Heat-bath dynamics of sequences of 4 letters with forbidden neighbours

Each site of an infinite chain holds one of a, b, c, d. There may be no string ad, bc, cb, da or dc. All allowed configurations have equal weight. At rate 1 each site is redrawn given all the others. Bound the generator's gap Δ in equilibrium.

All bounds are rounded outwards (lower ones down, upper ones up). The percentage width comes from the printed bounds, as does the percentage after “at least”, which is rounded down.

Minus the generator is H = Σhᵢ, with projectors hᵢ = 1 − (conditional average over site i). In each context, with a dot for that site, the odds of a:b:c:d are
1:1:1:0 in a·a
1:1:0:0 in a·b b·a
1:0:1:0 in a·c c·a c·c
0:1:1:0 in a·d
1:1:0:1 in b·b
0:1:0:1 in b·d d·b d·d
1:0:0:1 in c·b
0:0:1:1 in c·d
Elsewhere its value is forced.
The moves connect all fillings of 3 or more sites, so only constants are invariant.

On 2 free sites (in parentheses) between fixed ones, the slowest blocks of H are
a(aa,ab,ac,ba,bb,ca,cc)a (and 2 more with this spectrum): [[8,−2,−2,−2,0,−2,0], [−2,7,−2,0,−3,0,0], [−2,−2,7,0,0,0,−3], [−2,0,0,7,−3,−2,0], [0,−3,0,−3,6,0,0], [−2,0,0,−2,0,7,−3], [0,0,−3,0,0,−3,6]]/6, eigenvalues 0, 1/2, 5/6, 7/6, 3/2, …
a(ab,ac,bb,bd,cc,cd)d (and 2 more with this spectrum): [[2,−1,−1,0,0,0], [−1,2,0,0,−1,0], [−1,0,2,−1,0,0], [0,0,−1,2,0,−1], [0,−1,0,0,2,−1], [0,0,0,−1,−1,2]]/2, eigenvalues 0, 1/2 (×2), 3/2 (×2), 2
b(aa,ab,ac,ba,bb,db)a: [[7,−2,−2,−3,0,0], [−2,8,−2,0,−2,−2], [−2,−2,4,0,0,0], [−3,0,0,6,−3,0], [0,−2,0,−3,7,−2], [0,−2,0,0,−2,4]]/6, eigenvalues 0, 1/2, 2/3, 4/3, 3/2, …
b(ab,ac,bb,bd,db,dd)d (and 1 more with this spectrum): [[7,−3,−2,0,−2,0], [−3,3,0,0,0,0], [−2,0,7,−3,−2,0], [0,0,−3,6,0,−3], [−2,0,−2,0,7,−3], [0,0,0,−3,−3,6]]/6, characteristic polynomial x(x − 1)²(x − 2)(2x² − 4x + 1), eigenvalues 0, (2 − √2)/2, 1 (×2), (2 + √2)/2, 2

A short certificate, checked exactly, is M = 0.5{h₁,h₂} + 0.5{h₂,h₃} + {h₁,h₃} + ΣᵢΣ_P aᵢ(P) Pᵢ ≥ 0, where h = ΣP, with one projector P for each context:
context | a₁, a₂, a₃ | 1 − Σa
a·a | 0.12, 0.47, 0.3 | 0.11
a·b | 0.17, 0.55, 0.17 | 0.11
a·c | 0.18, 0.4, 0.31 | 0.11
a·d, d·d | 0.1, 0.4, 0.39 | 0.11
b·a | 0.25, 0.41, 0.23 | 0.11
b·b | 0.3, 0.47, 0.12 | 0.11
b·d | 0.2, 0.6, 0.09 | 0.11
c·a | 0.1, 0.6, 0.19 | 0.11
c·b | 0.37, 0.42, 0.1 | 0.11
c·c, d·b | 0.3, 0.4, 0.19 | 0.11
c·d | 0.25, 0.4, 0.24 | 0.11
The anticommutators have total weight 1 at each distance up to 2, as in H², and farther terms commute and have products ≥ 0. So the translates of M add up to at most H² − 0.11H, and Δ ≥ 0.11.

The transfer matrix on a, b, c, d is [[1,1,1,0], [1,1,0,1], [1,0,1,1], [0,1,0,1]]. From (x − 1)²(x² − 2x − 2) = 0 its top eigenvalue is 1 + √3, with left vector (1, 1.155, 0.5774, 1) and right (1, 0.8660, 0.8660, 0.5000). Unrounded, these give P(aa) = 0.122, P(ab) = 0.106, P(ac) = 0.106, P(ba) = 0.141, P(bb) = 0.122, P(bd) = 0.070, P(ca) = 0.070, P(cc) = 0.061, P(cd) = 0.035, P(db) = 0.106, P(dd) = 0.061.

Upper bounds. A test function Σₓe^(ikx)uₓ gives Δ ≤ f/S, its Dirichlet form over its variance, per site. Below, [w] is 1 where the string w occurs and 0 elsewhere. For u = [c] − [d] at k = 0, f sums probability × rate × |change|² over one direction of each move that contributes: (c→a)c 0.06100 × 1/2 × 1; a(c→a)a 0.04466 × 1/3 × 1; a(c→b)a 0.04466 × 1/3 × 1; a(c→b)d 0.02233 × 1/2 × 1; b(d→a)b 0.04466 × 1/3 × 1; b(d→b)b 0.04466 × 1/3 × 1; b(d→b)d 0.02578 × 1/2 × 1; c(c→a)a 0.02578 × 1/2 × 1; c(d→a)b 0.02233 × 1/2 × 1; c(d→c)d 0.01289 × 1/2 × 4; d(d→b) 0.06100 × 1/2 × 1. S is the Fourier sum of the covariances at all distances, and both come from unrounded values. The best few distinct bounds from each length of string, with k the best multiple of π/2 or π/3 for each u:
u | mean | covariance at distance 0, 1, … | k | S | f | Δ ≤
[c] | 0.167 | 0.139, 0.0332, 0.0169 | 0 | 0.2554 | 0.09078 | 0.356
[a] − [b] | 0 | 0.667, −0.00253, 0.0875 | 0 | 0.9107 | 0.4682 | 0.515
[a] − [d] | 0.167 | 0.472, 0.155, 0.0615 | 0 | 0.974 | 0.302 | 0.311
[c] − [d] | 0 | 0.333, 0.0868, 0.0635 | 0 | 0.718 | 0.194 | 0.271
[ac] | 0.106 | 0.0945, −0.0112, 0.00299 | 0 | 0.0769 | 0.0521 | 0.678
[bd] | 0.0704 | 0.0655, −0.00496, 0.00448 | 0 | 0.0733 | 0.0521 | 0.711
Optimizing u on 2, 3, 4, 5 sites (7, 19, 52, 142 parameters, 0.1 s) gives Δ ≤ 0.168, 0.1618, 0.1613, 0.1612 at k = 0.

Lower bounds. Let εₘ be the least nonzero level of m consecutive terms with the worst fixed boundary. Terms more than 1 apart commute, so their products are ≥ 0, and ‖h‖ ≤ 1. Squaring the block and adding its translates, as Knabe did, then gives Δ ≥ (mεₘ − 1)/(m − 1), which no length below makes positive. Gosset and Mozgunov's weights j(m + 1 − j) on the terms give (35/32)(ε₅ − 1/7) at m = 5. More flexibly, a semidefinite program makes Σᵢⱼhᵢhⱼ/(m − |i − j|) − γΣhᵢ/m + Y⊗1 − 1⊗Y ≥ 0 on the block, where Y acts on the excited states of m − 1 terms, within each class of strings that they connect. Over all translates Y cancels and only distant products are missing, so H² ≥ γH and Δ ≥ γ.
m | largest matrix | εₘ ≥ | that boundary | Gosset–Mozgunov | unknowns in Y | γ | seconds
2 | 7 | 0.2928 | b…d | none | 17 | fails (≈ −0.048) | 0.04
3 | 20 | 0.2387 | b…d | none | 191 | 0.144 | 0.2
4 | 57 | 0.2146 | b…d | 0.0173 | 1618 | 0.1571 | 2
5 | 158 | 0.1988 | c…c | 0.0611 | – | not run | 0.07

What mattered at m = 4. Each version of that inequality is limited by a worst block state (uncertified), whose products at distance 0, 1, … add up to about the best γ, in units of its energy. With Y = 0 it has 13, 37, 37, 13% of its energy on successive terms (averaged over degenerate states), whereas Y forces equal shares.
version | % of its energy in the leading contexts | products by distance | γ
Y = 0 | a·a: 21, b·b: 21, a·d: 16, c·b: 16, the rest: 26 | 1.000, −1.069, 0.039, 0.0003 | none
no products beyond distance 1 | a·a: 22, b·b: 22, a·d: 11, c·b: 11, the rest: 34 | 1.0000, −0.9129 | 0.0871
full | a·a: 24, b·b: 24, a·d: 10, c·b: 10, the rest: 33 (100% in all before rounding) | 1.000, −0.874, 0.030, 0.002 | 0.1571

So 0.1571 ≤ Δ ≤ 0.1612, a width of 2.5% of the upper bound. The level ε₅ exceeds Δ by at least 23%.